The octupole polarizability of Hulthén's screened hydrogen atom (screening 2/3), in three dimensions

One particle moves in the 3D continuum with H = −½∇² + V and V = −(2/3)/(exp(2r/3) − 1). The positive function ψ = [exp(−2r/3) − exp(−4r/3)]/r solves Hψ = Eψ with E = −2/9, and so is the ground state. For W = r³ P₃(cos θ), bound α = 2⟨Wψ|(H − E)⁻¹|Wψ⟩/⟨ψ|ψ⟩ from both sides, using only averages in ψ. Bounds are rounded outwards. Widths are taken from the printed bounds; other table entries, intermediate steps and diagnostics use unrounded values.

As an exception, percentages come from the printed numbers.

The density ψ² has ⟨r⁴⟩ = 17913/512, ⟨r⁵⟩ = 587895/4096, ⟨r⁶⟩ ≈ 684.874, ⟨r⁷⟩ ≈ 3737.32 and ⟨r⁸⟩ ≈ 23006.6. With u = rψ′/ψ, ⟨u²r⁴⟩ = 493891/1024, ⟨u²r⁵⟩ = 20863045/8192 and ⟨u²r⁶⟩ ≈ 15207.2, and by parts ⟨2urᵏ⟩ = −(k + 3)⟨rᵏ⟩. The angular factor Y = P₃(cos θ) has mean square 1/7, and −r²∇²Y = 12Y.

For a trial response Fψ, the energy above E is ½⟨|∇F|²⟩, so Hylleraas's principle reads α ≥ ⟨4FW − |∇F|²⟩. With F = f(r)Y this is (1/7)⟨4fr³ − f′² − 12f²/r²⟩. The best multiple of r³ gives Kirkwood's α ≥ (1/7)×(11220975/8192)²/(376173/512) ≈ 364.8. Adding r⁴ gives the matrix [376173/512, 1763685/512; 1763685/512, 78546825/4096] and source v = (1369.75, 7474.64), so f = 0.2335 r³ + 0.3478 r⁴ and α ≥ (1/7)×2919.80 ≈ 417.11.

From above, take any flow J that carries the induced charge, −∇·(ψ²J) = 2ψ²W. Then ⟨4FW − |∇F|²⟩ = ⟨|J|² − |J − ∇F|²⟩, so α ≤ ⟨|J|²⟩ (Thomson's principle), with no need for a gap. For J = aY r̂ + br∇Y, any a(r) fixes 12b = 2r⁴ + ra′ + (2 + 2u)a, and α ≤ (1/7)⟨a² + 12b²⟩. A purely angular flow gives α ≤ (1/21)⟨r⁸⟩ ≈ 1096. For a = cr², the bound is (1/84)[92026.5 − 2×(56104875/8192)c + Bc²], with B = 4×(493891/1024) − 28×(17913/512) = 243109/256. At c ≈ 7.212 it is α ≤ 507.6. Two terms have B = [949.645, 4445.87; 4445.87, 24530.6] and the source 5v, so a = 0.5233 r² + 1.429 r³ and α ≤ 417.24.

With n terms on each side (powers 3, 4, 5, 6, … in f, and one lower in a):
n | ms | α ≥ | α ≤ | width/α
1 | 1 | 364 | 508 | 35%
2 | 3 | 417.11 | 417.24 | 0.031%
3 | 5 | 417.160 | 417.176 | 0.0038%
4 | 9 | 417.1649 | 417.1660 | 0.00026%
6 | 22 | 417.1651328 | 417.1651403 | 1.8×10⁻⁶%

Before rounding, the width is exactly ⟨|J − ∇F|²⟩. The flow accounts for 63% of it at n = 1 and 58% at n = 2. Kirkwood's value, 364.809, is 13% too low. Read backwards with the last row, Unsöld's α ≤ 2⟨W²⟩/Δ limits the gap Δ from E to this channel's spectrum to at most 0.4691, which says less than the continuum's threshold, 2/9 above E.